Three lower bounds compared for a Coulomb-plus-quadratic potential in two dimensions

(a) A particle in two dimensions has H = −∇² + V with V = r²/2 + 6/r (ħ²/2m = 1). E₀ is its lowest energy with angular momentum ℓ = 2. Bound E₀ by a solvable potential, by a factorization and by Temple's inequality.
(b) As in (a), with V = 9r² + 6/r.

Bounds are rounded outwards (lower ones down, upper ones up), and energy variances are rounded up. Gaps, percentages and ratios of misses come from the rounded numbers as printed.

(a) Writing ψ = r²e^(2iθ)f(r) makes f a radial function in 6 dimensions, with ∇²f = f″ + 5f′/r and weight r⁵.

The harmonic potential V₀ = r²/4 has levels eₙ = (1/2)(4n + 6). Since
  r(V − V₀ − 157/40) = r³/4 − 157r/40 + 6 = (r − 7/3)²(r/4 + 389/480) + (57/160)(r − 19/9)² ≥ 0
min–max gives E₀ ≥ 3 + 157/40 = 277/40.

For real W(r), integrating ‖f′ + Wf‖² by parts gives H = A†A + U, with A = d/dr + W and U = V + div W − W², where div W = W′ + 5W/r (it is enough to treat f that vanish near r = 0). As A†A ≥ 0, E₀ ≥ inf U, and a number lies under U if the difference can be written with no negative term. With W = br + a, U = (1/2 − b²)r² − 2abr + 6b − a² + (5a + 6)/r, and inf U is largest near a = −0.491 and b = 0.707. For W = 7r/10 − 1/2,
  div W = 21/5 − 5/(2r) and W² = 49r²/100 − 7r/10 + 1/4
  U = r²/100 + 7r/10 + 79/20 + 7/(2r)
  r(U − 57/8) = r³/100 + 7r²/10 − 127r/40 + 7/2 = (r − 2)²(r/100 + 317/1600) + (867/1600)(r − 38/17)² ≥ 0
so E₀ ≥ 57/8 = 7.125.

Let E₁ be the next level in this sector. The harmonic potential V₀ = 9r²/25 has levels eₙ = (3/5)(4n + 6). Since
  r(V − V₀ − 25/8) = 7r³/50 − 25r/8 + 6 = (r − 5/2)²(7r/50 + 8/15) + (1/6)(r − 4)² ≥ 0
min–max gives E₁ ≥ 6 + 25/8 = 73/8. If E₁ ≥ ρ, then (H − E₀)(H − ρ) ≥ 0, so a state of mean energy η < ρ and variance σ² gives Temple's bounds η − σ²/(ρ − η) ≤ E₀ ≤ η.

For f = φ = r⁴ e^(−3r), (H + 9)f = (r²/2 + 45/r − 32/r²)φ. Averaging over the normalized φ², ⟨rⁿ⁺¹⟩/⟨rⁿ⟩ = (n + 14)/6, so ⟨1/r⁴⟩ = 54/715, ⟨1/r³⟩ = 18/143, ⟨1/r²⟩ = 3/13, ⟨1/r⟩ = 6/13, ⟨r⟩ = 7/3, ⟨r²⟩ = 35/6 and ⟨r⁴⟩ = 1190/27. Then
  (f, (H + 9)f) = ⟨r²/2 + 45/r − 32/r²⟩ = 35/12 + 270/13 − 96/13 = 2543/156
  ‖(H + 9)f‖² = ⟨r⁴/4 + 45r − 32 + 2025/r² − 2880/r³ + 1024/r⁴⟩ = 595/54 + 105 − 32 + 6075/13 − 51840/143 + 55296/715 = 790453/2970
so η = −9 + 2543/156 = 1139/156 and σ² = 790453/2970 − (2543/156)² < 0.414. Thus E₀ ≥ 1139/156 − 0.414/(73/8 − 1139/156) > 7.074.

So 7.125 ≤ E₀ ≤ 7.302, a gap of 7.7% of the height above the bottom of the well (2.31). Numerically (uncertified) E₀ ≈ 7.2658. On the same scale the lower bounds 6.925, 7.125 and 7.074 miss it by 15%, 6.1% and 8.3%, and the upper by 1.6%. Here the factorization comes 0.1918/0.1408 ≈ 1.4 times closer than Temple's inequality.

(b) The harmonic potential V₀ = 25r²/4 has levels eₙ = (5/2)(4n + 6). Since
  r(V − V₀ − 26/3) = 11r³/4 − 26r/3 + 6 = (r − 1)²(11r/4 + 239/48) + (25/48)(r − 7/5)² ≥ 0
min–max gives E₀ ≥ 15 + 26/3 = 71/3.

With W = br + a, U = (9 − b²)r² − 2abr + 6b − a² + (5a + 6)/r, and inf U is largest near a = −0.541 and b = 3.00. For W = 3r − 1/2,
  div W = 18 − 5/(2r) and W² = 9r² − 3r + 1/4
  U = 3r + 71/4 + 7/(2r)
  r(U − 121/5) = 3r² − 129r/20 + 7/2 = 3(r − 43/40)² + 53/1600 ≥ 0
so E₀ ≥ 121/5 = 24.2.

The harmonic potential V₀ = 64r²/9 has levels eₙ = (8/3)(4n + 6). Since
  r(V − V₀ − 192/25) = 17r³/9 − 192r/25 + 6 = (r − 6/5)²(17r/9 + 10/3) + (6/5)(r − 1)² ≥ 0
min–max gives E₁ ≥ 80/3 + 192/25 = 2576/75 > 34.

For f = φ = r^(7/2) e^(−6r), (H + 36)f = (9r² + 78/r − 105/(4r²))φ. Averaging over the normalized φ², ⟨rⁿ⁺¹⟩/⟨rⁿ⟩ = (n + 13)/12, so ⟨1/r⁴⟩ = 96/55, ⟨1/r³⟩ = 72/55, ⟨1/r²⟩ = 12/11, ⟨1/r⟩ = 1, ⟨r⟩ = 13/12, ⟨r²⟩ = 91/72 and ⟨r⁴⟩ = 455/216. Then
  (f, (H + 36)f) = ⟨9r² + 78/r − 105/(4r²)⟩ = 91/8 + 78 − 315/11 = 5345/88
  ‖(H + 36)f‖² = ⟨81r⁴ + 1404r − 945/2 + 6084/r² − 4095/r³ + 11025/(16r⁴)⟩ = 1365/8 + 1521 − 945/2 + 73008/11 − 58968/11 + 13230/11 = 325443/88
so η = −36 + 5345/88 = 2177/88 and σ² = 325443/88 − (5345/88)² < 9.04. Thus E₀ ≥ 2177/88 − 9.04/(34 − 2177/88) > 23.76.

So 24.20 ≤ E₀ ≤ 24.74, a gap of 4.7% of the height above the bottom of the well (11.6). Numerically (uncertified) E₀ ≈ 24.544. On the same scale the lower bounds 23.66, 24.20 and 23.76 miss it by 7.6%, 3.0% and 6.8%, and the upper by 1.7%. Here the factorization comes 0.784/0.344 ≈ 2.3 times closer than Temple's inequality.